Exactly solvable pieces for the spin-5/2 Heisenberg model on a modulated simple cubic lattice, J = (1/3, 1, 3/4)

Spins 5/2 sit on an infinite simple cubic lattice with a periodic pattern of couplings. Its 3D cell has eight sites (A1 to A6, B1, B2), and A6(−1,0,0) is A6 shifted by (−1,0,0) cells. Each cell's 24 bonds form three symmetry classes:
class 1, J₁ = 1/3: A1–A6, A1–A6(−1,0,0), A2–A3, A2–A3(0,1,0), A4–A5, A4–A5(0,0,−1) (making chains)
class 2, J₂ = 1: A1–B1, A1–B1(0,1,0), A2–B2, A2–B2(−1,0,0), A3–B1, A3–B1(0,0,1), A4–B1, A4–B1(1,0,0), A5–B2, A5–B2(0,−1,0), A6–B2, A6–B2(0,0,−1) (making separate nets)
class 3, J₃ = 3/4: A1–A2, A1–A2(0,0,−1), A3–A5, A3–A5(−1,0,0), A4–A6, A4–A6(0,−1,0) (making chains)
H = Σ J Sᵢ·Sⱼ counts each bond once, with ħ = 1. Bound the ground-state energy per site, e.

Decimal bounds are rounded outwards (lower ones down, upper ones up). Gaps and percentages come from the printed numbers.

Let cₖ be the mean of ⟨S·S⟩ over class k. The classes have 3/4, 3/2 and 3/4 bonds per site, so e = (1/4)c₁ + (3/2)c₂ + (9/16)c₃. An operator inequality on a small piece, averaged over its symmetry copies, constrains c₁, c₂ and c₃ in any state. Minimizing e under such constraints gives a lower bound. A piece's sites are numbered as listed, and a sum of spins shares its letter with its quantum number.

Single bonds allow −35/4 ≤ c₁, c₂, c₃ ≤ 25/4, so e ≥ −1295/64, with the optimum c = (−35/4, −35/4, −35/4).

Stars.
(a) On the four-arm star {A1, A2, B1, A2(0,0,−1), B1(0,1,0)}, K = S₂+S₃+S₄+S₅ and T = S₁+K give S₁·K = (1/2)T(T+1) − (1/2)K(K+1) − 35/8, with minimum −55/2 at (K, T) = (10, 15/2) (next −25 at (9, 13/2), then −45/2 at (8, 11/2)). Its bonds 1–3, 1–5 (class 2) and 1–2, 1–4 (class 3) give 2c₂ + 2c₃ ≥ −55/2, which the last optimum's −35 violates.
(b) On the six-arm star {B1, A1, A3, A4, A1(0,−1,0), A3(0,0,−1), A4(−1,0,0)}, K = S₂+…+S₇ and T = S₁+K give S₁·K = (1/2)T(T+1) − (1/2)K(K+1) − 35/8, with minimum −40 at (K, T) = (15, 25/2) (next −75/2 at (14, 23/2), then −35 at (13, 21/2)). Its six bonds of class 2 give 6c₂ ≥ −40, which the last optimum's −105/2 violates.
(c) The six-arm star {A1, A2, A6, B1, A2(0,0,−1), A6(−1,0,0), B1(0,1,0)} has the levels of (b). Its bonds 1–3, 1–6 (class 1), 1–4, 1–7 (class 2) and 1–2, 1–5 (class 3) give 2c₁ + 2c₂ + 2c₃ ≥ −40, which the last optimum's −105/2 violates.
By (a), (b) and (c), e = (5/32)(2c₂ + 2c₃) + (5/32)(6c₂) + (1/8)(2c₁ + 2c₂ + 2c₃) ≥ −275/64 − 25/4 − 5 = −995/64, now at c = (−25/4, −20/3, −85/12).

Complete multipartite pieces.
(d) On the square {A1, A3, A2, B1} (opposite corners first), K = S₁+S₂, L = S₃+S₄ and T = K+L give K·L = (1/2)T(T+1) − (1/2)L(L+1) − (1/2)K(K+1), with minimum −30 at (K, L, T) = (5, 5, 0) (next −29 at (5, 5, 1)). Its bonds 2–3 (class 1), 1–4, 2–4 (class 2) and 1–3 (class 3) give c₁ + 2c₂ + c₃ ≥ −30, which the last optimum's −80/3 satisfies.
They gain nothing, as c = (−25/4, −20/3, −85/12) still satisfies the one inequality kept for these pieces.

Trial states give upper bounds.
Put A2, A5, A6 and B1 down and A1, A3, A4 and B2 up in every cell. Then 6 of 6, 12 of 12 and 6 of 6 bonds are antiparallel, so c = (−25/4, −25/4, −25/4) and e ≤ −925/64 < −14.4531.
On each antiparallel bond of class 2 or 3, with i up and j down, now apply exp(−2iθ SˣᵢSʸⱼ), and write s = sin θ, u = cos θ. These gates commute, and a partner of spin S shortens a site's mean spin by u^(2S). Summing 2S over a site's partners gives m = 20 (A1, A2, A3, A4, A5, A6) and 30 (B1, B2). With g = uᵐ⁻¹, a gated bond's ⟨S·S⟩ is multiplied by gᵢgⱼ + s(gᵢ + gⱼ), and any other's by u^(2S) for each partner that its ends don't share:
  c₁ = −(25/4)u⁴⁰
  c₂ = −(25/4)u⁴⁸ − (25/4)su¹⁹ − (25/4)su²⁹
  c₃ = −(25/4)u³⁸ − (25/2)su¹⁹
At s = 0.04, c ≈ (−6.05301, −6.50485, −6.55516) and e ≤ −14.9578.

Each row keeps the pieces above it, except in the last column. Gaps run from the exact fractions above to the −14.9578 of the gated state, relative to its magnitude.
pieces added | inequalities kept for these pieces (the strongest for each left side) | e ≥ | gap | e ≥ from these and single bonds
single bonds | 6 | −20.2344 | 35% | −20.2344
stars | 16 | −15.5469 | 3.9% | −15.5469
complete multipartite pieces | 1 | −15.5469 | 3.9% | −18.9844
The last column also rests on:
  for complete multipartite pieces, e = c₂ + (5/16)c₃ + (1/4)(c₁ + 2c₂ + c₃) ≥ −35/4 − 175/64 − 15/2 = −1215/64
Of the inequalities kept in all rows together, 13 aren't printed above, as no bound in the table needs them.

So −15.5469 ≤ e ≤ −14.9578. The gated state leaves slack 1.3800 in (a), 0.9709 in (b) and 1.7740 in (c). Multiplied by 5/32, 5/32 and 1/8, that is 36.6%, 25.8% and 37.6% of the gap of 0.5891. With e ≤ −14.9578, the inequalities above force −8.136 ≤ c₁ ≤ −3.893; −6.667 ≤ c₂ ≤ −6.038; −7.712 ≤ c₃ ≤ −5.198.

Varying J₁ alone also uses:
  2c₁ + 2c₂ ≥ −55/2, from equal weights on the four-arm star {A1, A6, B1, A6(−1,0,0), B1(0,1,0)}
The bound is then a broken line:
J₁ | optimal c | e ≥
0 to 3/4 | (−25/4, −20/3, −85/12) | −895/64 − (75/16)J₁
3/4 to 2 | (−85/12, −20/3, −25/4) | −865/64 − (85/16)J₁